Five protons and five neutrons in the 0h11/2 shell with pairing and a quadrupole force: bounds on the lowest I = 28, T = 0 level

Five protons and five neutrons occupy one j = 11/2 orbit, a finite basis of 24 states. In MeV,
H = −3 n₀ − 0.92 n₁ − 0.76 n₂ − 0.53 n₃ − 0.27 n₄ + 0.01 n₅ + 0.26 n₆ + 0.44 n₇ + 0.51 n₈ + 0.4 n₉ + 0.05 n₁₀ − 0.6 n₁₁,
where n_J counts the pairs of angular momentum J = 0, …, 11 (isospin 1 for even J, 0 for odd). The pair energies are those of a quadrupole–quadrupole attraction, rounded, with a further 2 MeV of attraction for J = 0. Bound E, the lowest of the 14 levels with total spin I = 28 and isospin T = 0.

Bounds are rounded outwards (lower ones down, upper ones up), and the certificate's collected terms down. Gaps and percentages come from the printed numbers.

⟨H⟩ depends only on the mean n_J ≥ 0, so minimizing it under any conditions that every state obeys bounds E from below. There are 10·9/2 = 45 pairs, so E ≥ 45·(−3) = −135. Written as a sum over pairs, T² fixes Y = n₀ + n₂ + n₄ + n₆ + n₈ + n₁₀ at T(T + 1)/2 + 3·10·8/8 = 30. Likewise I² fixes X = 2 n₁ + 6 n₂ + 12 n₃ + 20 n₄ + 30 n₅ + 42 n₆ + 56 n₇ + 72 n₈ + 90 n₉ + 110 n₁₀ + 132 n₁₁ at I(I + 1) + 10·8·j(j + 1) = 812 + 2860 = 3672. These sum rules give −52.09, at n₀ = 804/55, n₁₀ = 846/55 and n₁₁ = 15.

The square of the rank-k multipole operator (k = 2, …, 11) can't be negative. Recoupled into pairs, it is G_k = 10 + 2 Σ R_k(J) n_J ≥ 0, with R_k(J) = −12(−1)^J{11/2 11/2 J; 11/2 11/2 k} (a 6j symbol). The isovector one (k ≥ 1) is G′_k = 30 + 2 (Σ_(J even) − 3 Σ_(J odd)) R_k(J) n_J ≥ 0. The SO(5) quasi-spin Casimir gives n₀ = [(10 − v)(20 − v)/4 + t(t + 1)]/12 at seniority v and reduced isospin t. State counting allows (v, t) = (8, 1) and (10, 0), with n₀ = 2/3 and 0, so n₀ ≤ 2/3.

Of these 22 inequalities the minimum violates ten. Each step imposes the violated one that raises the bound most. Only the closest runners-up are named, and bounds come from the unrounded minima.
1. Imposing n₀ ≤ 2/3 gives E ≥ −21.49, at n₀ = 2/3, n₂ ≈ 14.76, n₁₀ = 379/26 and n₁₁ = 15. In its place, G₅ (which was −27) would give −28.75, G₃ (which was −22) would give −33.84 and G′₃ (which was −45) would give −34.72.
2. G′₃ = 30 − (6006 n₀ − 14994 n₁ + 3198 n₂ − 3018 n₃ − 1058 n₄ + 7350 n₅ − 2730 n₆ + 5166 n₇ + 294 n₈ − 7074 n₉ + 2574 n₁₀ + 6534 n₁₁)/3003 is −32.2 there. Imposing G′₃ ≥ 0 gives E ≥ −18.49, at n₀ = 2/3, n₁ ≈ 4.33, n₂ ≈ 9.34, n₁₀ ≈ 19.99 and n₁₁ ≈ 10.67. In its place, G′₁ (which was −59) would give −18.69, G₃ (which was −8.7) would give −19.12 and G₁₁ (which was −9.2) would give −19.51.
3. G′₄ = 30 + (6006 n₀ − 12978 n₁ + 1614 n₂ + 3174 n₃ − 2593 n₄ + 7035 n₅ − 525 n₆ − 4977 n₇ + 2373 n₈ − 999 n₉ − 2871 n₁₀ − 3267 n₁₁)/3003 is −13.1 there. Imposing G′₄ ≥ 0 gives E ≥ −15.25, at n₀ = 2/3, n₁ ≈ 2.16, n₂ ≈ 6.61, n₃ ≈ 4.72, n₁₀ ≈ 22.72 and n₁₁ ≈ 8.12. In its place, G₃ (which was −18) would give −15.97.
4. G₃ = 10 − (6006 n₀ + 4998 n₁ + 3198 n₂ + 1006 n₃ − 1058 n₄ − 2450 n₅ − 2730 n₆ − 1722 n₇ + 294 n₈ + 2358 n₉ + 2574 n₁₀ − 2178 n₁₁)/3003 is −17.1 there. Imposing G₃ ≥ 0 gives E ≥ −13.19, at n₀ = 2/3, n₁ ≈ 1.64, n₂ ≈ 5.88, n₃ ≈ 1.84, n₆ ≈ 7.19, n₁₀ ≈ 16.27 and n₁₁ ≈ 11.52. In its place, G₅ (which was −3.8) would give −14.66.
5. G′₂ = 30 + (10010 n₀ − 27510 n₁ + 7562 n₂ − 15990 n₃ + 2690 n₄ + 210 n₅ − 2590 n₆ + 13314 n₇ − 5110 n₈ + 12090 n₉ − 550 n₁₀ − 18150 n₁₁)/5005 is −22.0 there. Imposing G′₂ ≥ 0 gives E ≥ −12.50, at n₀ = 2/3, n₁ ≈ 0.724, n₂ ≈ 6.32, n₄ ≈ 4.05, n₆ ≈ 4.46, n₉ ≈ 2.75, n₁₀ ≈ 14.50 and n₁₁ ≈ 11.53. In its place, G′₁ (which was −10) would give −12.83.
6. G′₁ = 30 − (286 n₀ − 834 n₁ + 262 n₂ − 714 n₃ + 206 n₄ − 498 n₅ + 118 n₆ − 186 n₇ − 2 n₈ + 222 n₉ − 154 n₁₀ + 726 n₁₁)/143 is −35.4 there. Imposing G′₁ ≥ 0 gives E ≥ −10.74, at n₀ = 2/3, n₁ ≈ 0.270, n₂ ≈ 1.30, n₃ ≈ 2.17, n₄ ≈ 9.71, n₅ ≈ 1.42, n₉ ≈ 2.03, n₁₀ ≈ 18.32 and n₁₁ ≈ 9.11.
7. G₄ = 10 + (6006 n₀ + 4326 n₁ + 1614 n₂ − 1058 n₃ − 2593 n₄ − 2345 n₅ − 525 n₆ + 1659 n₇ + 2373 n₈ + 333 n₉ − 2871 n₁₀ + 1089 n₁₁)/3003 is −11.8 there. Imposing G₄ ≥ 0 gives E ≥ −8.97, at n₀ = 2/3, n₁ ≈ 1.49, n₂ ≈ 4.55, n₄ ≈ 1.32, n₅ ≈ 1.67, n₆ ≈ 6.13, n₇ ≈ 1.29, n₉ ≈ 1.50, n₁₀ ≈ 17.33 and n₁₁ ≈ 9.04.
8. G₅ = 10 − (14586 n₀ + 8466 n₁ − 102 n₂ − 5950 n₃ − 5695 n₄ − 307 n₅ + 4953 n₆ + 4269 n₇ − 2445 n₈ − 5625 n₉ + 4851 n₁₀ − 1089 n₁₁)/7293 is −5.84 there. Imposing G₅ ≥ 0 gives E ≥ −8.42, at n₀ = 2/3, n₁ ≈ 0.691, n₂ ≈ 3.59, n₃ ≈ 1.77, n₄ ≈ 3.45, n₆ ≈ 3.81, n₇ ≈ 2.20, n₈ ≈ 1.75, n₉ ≈ 1.33, n₁₀ ≈ 16.74 and n₁₁ ≈ 9.00.
Now all 22 hold. For a certificate, subtract the conditions with rounded multipliers, collect terms, and give all 45 pairs the lowest coefficient:
H ≥ H − 1.9294 (2/3 − n₀) − 0.133 G′₃ − 0.042885 G′₄ − 0.45249 G₃ − 0.1673 G′₂ − 0.14197 G′₁ − 0.30645 G₄ − 0.13172 G₅ − 0.47932 (Y − 30) − 0.011132 (X − 3672)
≥ 30.5087 − 0.8649 n₀ − 0.8649 n₁ − 0.8649 n₂ − 0.8649 n₃ − 0.8649 n₄ − 0.7358 n₅ − 0.8649 n₆ − 0.8649 n₇ − 0.8649 n₈ − 0.8650 n₉ − 0.8650 n₁₀ − 0.8649 n₁₁
≥ 30.5087 − 45·0.8650 ≥ −8.42.
Leaving out one group at a time, the linear program falls to −17.64 without the G′_k, to −15.07 without the odd-rank G_k, to −12.12 without seniority and to −10.74 without the even-rank G_k.

Trial states in this sector bound E from above. One of greatest G₂, with n_J ≈ 0.27, 0.28, 1.45, 0.74, 2.99, 1.32, 4.57, 2.04, 7.56, 3.45, 13.16, 7.17, gives E ≤ 0.33. The best I = 28, T = 0 vector in 104 determinants (80 ms), with n_J ≈ 0.46, 0.31, 1.21, 0.69, 2.86, 1.27, 4.72, 2.17, 7.71, 3.41, 13.04, 7.15, gives E ≤ 0.13. The best vector's excess of 8.55 MeV over −8.42 comes from the certificate's terms (multiplier times value in the unrounded state), led by 0.45249·5.20 for G₃ (28%), 0.30645·5.28 for G₄ (19%), 0.133·9.04 for G′₃ (14%), 0.1673·6.76 for G′₂ (13%) and 0.13172·4.72 for G₅ (7%).

For O of the form a†a†a† (T1) or a†a†a (T2), the three-body terms of O†O + OO† ≥ 0 cancel, which leaves 61 matrix conditions on the n_J, of size ≤ 12. Step 8 violates 27, above all T2 at rank 5/2 and isospin 1/2. That one implies 3 n₀ − 2 n₁ + 12 n₂ + 18 n₃ + 7 n₄ + 8 n₅ + n₆ + 6 n₇ + 57 n₈ + 26 n₉ − 45 n₁₀ + 20 n₁₁ ≥ 0, where step 8 has −322, and this cut alone gives −6.73. With all 61, a minimum (uncertified) has n_J ≈ 0.67, 0.48, 1.80, 0.97, 3.31, 1.20, 3.60, 1.62, 6.43, 3.24, 14.19, 7.49.
conditions | E ≥ | gap | time
sum rules | −52.09 | 1488% | <1 ms
linear program | −8.42 | 244% | 4 ms
+ T1 | −7.35 | 213% | 30 ms
+ T2 | −2.77 | 83% | 80 ms
Gaps to the upper bound are shares of the 3.51 MeV spread of the pair energies. So −2.77 ≤ E ≤ 0.13 MeV, with the lower bound from the T2 row, whose own certificate isn't printed.

For 10 nucleons and I = 28, each isospin has its own value of Y, and so its own two lower bounds and upper bound:
T | levels | linear program | + T1, T2 | E ≤
0 | 14 | −8.42 | −2.77 | 0.13
1 | 22 | −8.26 | −2.68 | −0.64
2 | 5 | −6.66 | −0.67 | 1.65
The best trial state has T = 1, but these figures don't exclude T = 0 or 2 as the lowest.